21 spin-polarized electrons on Haldane's sphere at 2l = 45 with V₁ and V₃ repulsion

N = 21 spin-polarized electrons share the 46 orbitals of one Landau level on a sphere, a finite shell with l = 45/2. That is one flux quantum above the value 2l = (7/3) N − 5 of Jain's ν = 3/7 state. With n_m the number of pairs of angular momentum 2l − m (m odd), and Haldane's pseudopotentials V_m as coefficients,
H = n₁ + 0.1 n₃.
Bound the ground-state energy E.

Bounds are rounded outwards (lower ones down, upper ones up), and the certificate's constant down. Gaps come from the printed numbers.

The 23 numbers n_m ≥ 0 sum to 210. Spread evenly over the pair states they give 19.78, the mean energy of all 6.9×10¹² states. The occupations 1000011111100000000011111111000000001111100001 of the L_z orbitals give E ≤ 12.58. An unrestricted determinant (0.9 s) gives E ≤ 11.43. Gaps to the best upper bound are given as shares of the 8.35 gained below that mean.

Minimizing ⟨H⟩ over mean n_m, under conditions that every state obeys, bounds E from below. The rank-k density multipole has the square G_k = 21 + 2 Σ R_k(m) n_m ≥ 0, where the 6j symbol in R_k(m) = 46(−1)^m{45/2 45/2 45−m; 45/2 45/2 k} makes it a polynomial in x = (45 − m)(46 − m)/1057.5 − 1: R₁ = x, R₂ = (2115 x² + 2 x − 705)/1408.
The G_k with k ≤ 3 leave the bound at the trivial 0.
With G₁, …, G₄ alone, the minimum 1.25 has n₃ ≈ 12.58, n₅ ≈ 71.21, n₁₉ ≈ 89.52, n₂₁ ≈ 14.39 and n₄₅ ≈ 22.30, where R₄ ≈ −0.407, −0.368, 0.011, −0.171, 1.000 and G₁ = G₂ = G₃ = G₄ = 0. Dually, with rounded multipliers, every V_m ≥ 0.0310 + 0.1159 R₁ + 0.1647 R₂ + 0.1507 R₃ + 0.0707 R₄, and Σ R_k n_m ≥ −10.5, so E ≥ 210·0.0310 − 10.5·0.5020 ≥ 1.23.
With G₁, …, G₅ alone, the minimum 3.12 has n₃ ≈ 31.26, n₅ ≈ 37.91, n₁₃ ≈ 0.775, n₁₅ ≈ 86.37, n₃₁ ≈ 52.28 and n₃₃ ≈ 1.40, where R₅ ≈ −0.393, −0.047, 0.006, −0.206, 0.401, 0.282 and G₁ = G₂ = G₃ = G₄ = G₅ = 0. Dually, again with rounded multipliers, every V_m ≥ 0.0503 + 0.1489 R₁ + 0.1951 R₂ + 0.1833 R₃ + 0.1254 R₄ + 0.0571 R₅, so E ≥ 210·0.0503 − 10.5·0.7098 ≥ 3.11.
With G₁, …, G₆ alone, the minimum 3.68 has n₃ ≈ 36.86, n₅ ≈ 25.56, n₁₁ ≈ 0.371, n₁₃ ≈ 75.15, n₂₅ ≈ 23.47, n₂₇ ≈ 37.48 and n₄₅ ≈ 11.10, where R₆ ≈ −0.188, 0.259, −0.206, −0.316, 0.173, −0.042, 1.000 and G₁ = G₂ = G₃ = G₄ = G₅ = G₆ = 0.
With G₁, …, G₈ alone, the minimum 3.76 has n₃ ≈ 37.60, n₅ ≈ 23.52, n₁₁ ≈ 11.66, n₁₃ ≈ 61.94, n₂₃ ≈ 3.48, n₂₅ ≈ 53.11, n₃₇ ≈ 11.43 and n₃₉ ≈ 7.25, where R₇ ≈ 0.079, 0.321, −0.252, −0.016, −0.258, −0.326, 0.191, −0.146 and G₁ = G₂ = G₃ = G₄ = G₅ = G₆ = G₇ = 0.
Each row gives the bound, and the multipole that its minimum violates most, both from unrounded n_m.
conditions | E ≥ | gap | worst multipole | time
G_k, k ≤ 3 | 0.00 | 137% | G₄ = −116 | 3 ms
G_k, k ≤ 4 | 1.25 | 122% | G₅ = −107 | 4 ms
G_k, k ≤ 5 | 3.12 | 99.5% | G₆ = −54 | 6 ms
G_k, k ≤ 6 | 3.68 | 93% | G₁₅ = −54 | 7 ms
G_k, k ≤ 8 | 3.76 | 92% | G₁₀ = −47 | 9 ms
G_k, k ≤ 10 | 3.77 | 92% | G₁₉ = −48 | 10 ms
G_k, k ≤ 12 | 3.77 | 92% | G₁₄ = −26 | 20 ms
G_k, k ≤ 16 | 3.77 | 92% | G₁₉ = −32 | 20 ms
G_k, k ≤ 20 | 3.78 | 92% | G₃₃ = −12 | 50 ms
G_k, k ≤ 28 | 3.78 | 92% | G₃₃ = −12 | 0.3 s
G_k, k ≤ 45 | 3.78 | 92% | all ≥ 0 | 0.3 s

A rounded certificate for the full linear program subtracts
0.0967 G₁ + 0.129 G₂ + 0.1264 G₃ + 0.096 G₄ + 0.055 G₅ + 0.0207 G₆ + 0.0028 G₇ + 0.0011 G₁₅ + 0.0005 G₁₆ + 0.0002 G₁₈ + 0.0015 G₃₀ + 0.001 G₃₁ + 0.0004 G₃₃
from H, leaving the constant −11.15730 and pair energies ≥ 0.07100. So E ≥ 210·0.07100 − 11.15730 ≥ 3.75. The best trial state's excess of 7.68 over that sits, by unrounded values, in n₁ (63%), G₄ (9%), G₃ (8%), G₅ (7%), G₂ (4%) and G₆ (3%), with the other 6% in smaller terms. The unrounded certificate, which isn't printed, proves the stronger 3.78.

For cubic O, O†O + OO† has no three-body part, so it constrains the n_m too. Its positivity for O = a†a†a† (T1: 63 blocks up to 8×8, 0.2 s) gives 5.35 (gap 73%). Adding O = a†a†a (T2: 67 blocks up to 23×23, 1 s) gives 7.61 (gap 46%). In all, 7.61 ≤ E ≤ 11.43, with the lower bound from the run with T2, whose own certificate isn't printed.

The mean n_m for m ≤ 19 at each optimum, and the structure factor from all the unrounded n_m (uncertified):
m | x | spread evenly | linear program | + T1, T2 | best trial
1 | 0.87 | 18.06 | 0 | 4.61 | 9.15
3 | 0.71 | 17.25 | 37.88 | 30.08 | 22.75
5 | 0.55 | 16.43 | 22.59 | 17.14 | 18.95
7 | 0.40 | 15.62 | 0 | 9.67 | 12.07
9 | 0.26 | 14.81 | 0 | 12.49 | 12.43
11 | 0.13 | 14.00 | 24.73 | 17.73 | 15.72
13 | −0.001 | 13.19 | 31.78 | 16.65 | 16.76
15 | −0.12 | 12.38 | 20.27 | 14.12 | 14.56
17 | −0.23 | 11.57 | 0 | 10.34 | 11.08
19 | −0.34 | 10.75 | 0 | 8.75 | 8.65
G_k/21 for k = 1, …, 12, linear program: 0, 0, 0, 0, 0, 0, 0, 5.18, 1.58, 0.12, 0.81, 1.19.
+ T1, T2: 0.00, 0.03, 0.08, 0.15, 0.26, 0.44, 0.94, 2.15, 1.51, 1.08, 0.82, 0.64.
Best trial: 0.04, 0.12, 0.23, 0.34, 0.46, 0.56, 0.78, 1.82, 0.83, 0.79, 0.72, 0.68.

Adding ⟨H⟩ ≤ 11.43 and extremizing each quantity proves that every ground state has 4.58 ≤ ⟨n₁⟩ ≤ 10.15, 12.85 ≤ ⟨n₃⟩ ≤ 31.83, 4.52 ≤ ⟨G₈⟩ ≤ 65.54 and G₁ ≤ 20.2. As L(L + 1) = 528.75 G₁, its angular momentum is L ≤ 205/2, out of a possible 525/2.